Lowest subband of a rectangular wire with 200 meV barriers

In this cross-section the outer rectangles reach to infinity. The inner column is 6 nm wide, and the inner row is 6 nm high.

 1   2   3
 4  [5]  6
 7   8   9

Brackets mark the well material, with V = 0 and effective mass m = 0.2. Elsewhere V = 200 meV and m = 0.22. Bound the lowest level E of −∇·c∇ + V in the plane, where c = (38.1/m) meV·nm². Where is the coarse lower bound's slack?

Bounds are rounded outwards (lower ones down, upper ones up). Gaps come from the printed bounds.

In meV and nm, c = 190.5 in the well and 173.2 outside. Motion along any one column or row costs at least that line's one-dimensional lowest level ε.

line | well widths | ε ≥
column 1, 4, 7 | no well | 200
column 2, 5, 8 | 6 nm | 28.7
column 3, 6, 9 | no well | 200
row 1, 2, 3 | no well | 200
row 4, 5, 6 | 6 nm | 28.7
row 7, 8, 9 | no well | 200

With ε as the potential along the other axis, and the smaller c throughout, the adiabatic bound is E ≥ 54.9 by columns and 54.9 by rows. Hard walls around a 6×6 nm rectangle give E ≤ 190.5×π²/18 ≤ 104.5, already a bound state.

Hersch's method gives each shared border its own number p, and adds p∫ψ² over that border to the energy on one side and −p∫ψ² on the other, which changes nothing in total. Each rectangle then separates into intervals with these Robin coefficients at their ends (c∂ψ/∂n + pψ = 0), and E is at least the lowest rectangle's level. The table gives each interval's two coefficients and its ground state, with rounded constants and coordinates measured within the rectangle, and adds up the exact levels, each rounded down.

rectangle | x ends: ground state | y ends: ground state | level ≥
1 | (open, −111.3): exp(0.643x) | (−111.3, open): exp(−0.643y) | 200 − 71.6 − 71.6 = 56.8
2 | (111.3, 111.3): sin(0.355x + 0.50) | (−169, open): exp(−0.976y) | 200 + 21.8 − 165.0 = 56.8
3 | (−111.3, open): exp(−0.643x) | (−111.3, open): exp(−0.643y) | 200 − 71.6 − 71.6 = 56.8
4 | (open, −169): exp(0.976x) | (111.3, 111.3): sin(0.355y + 0.50) | 200 − 165.0 + 21.8 = 56.8
5 | (169, 169): sin(0.387x + 0.41) | (169, 169): sin(0.387y + 0.41) | 28.4 + 28.4 = 56.8
6 | (−169, open): exp(−0.976x) | (111.3, 111.3): sin(0.355y + 0.50) | 200 − 165.0 + 21.8 = 56.8
7 | (open, −111.3): exp(0.643x) | (open, −111.3): exp(0.643y) | 200 − 71.6 − 71.6 = 56.8
8 | (111.3, 111.3): sin(0.355x + 0.50) | (open, −169): exp(0.976y) | 200 + 21.8 − 165.0 = 56.8
9 | (−111.3, open): exp(−0.643x) | (open, −111.3): exp(0.643y) | 200 − 71.6 − 71.6 = 56.8

Hence E ≥ 56.8, set by rectangles 1, 2, 3, 4, 5, 6, 7, 8 and 9. Subdividing tightens this. Each row below uses the optimal p on its grid for the lower bound, and Rayleigh–Ritz with piecewise biquadratic functions for the upper one. Those end in exponential tails.

parts per inner side | per open side | numbers p | lower | upper | gap/upper | time
1 | 1 | 12 | 56.94 | 57.19 | 0.44% | 6 ms
2 | 2 | 60 | 56.95 | 57.24 | 0.51% | 20 ms
4 | 4 | 264 | 56.974 | 57.032 | 0.10% | 40 ms
8 | 8 | 1104 | 56.9824 | 56.9898 | 0.013% | 0.1 s
16 | 17 | 4900 | 56.9849 | 56.9862 | 0.0023% | 0.7 s

Against 56.9862, the adiabatic 54.9 is 3.7% too low, Hersch's 56.8 is 0.33% too low, and the hard-wall value is 1.83 times as high.

With undivided rectangles, the best p makes all 9 levels equal, and their Lagrange multipliers act as probabilities. On the best trial state the 9 inequalities have a total slack of 56.9862 − 56.94 ≈ 0.046. The shares, uncertified, are:

rectangle | multiplier | trial probability | slack
5 | 92.0% | 92.1% | 7.8%
2, 4, 6, 8 (each) | 1.9% | 1.9% | 12.2%
1, 3, 7, 9 (each) | 0.1% | 0.1% | 10.9%
sum as rounded | 100.0% | 100.1% | 100.2%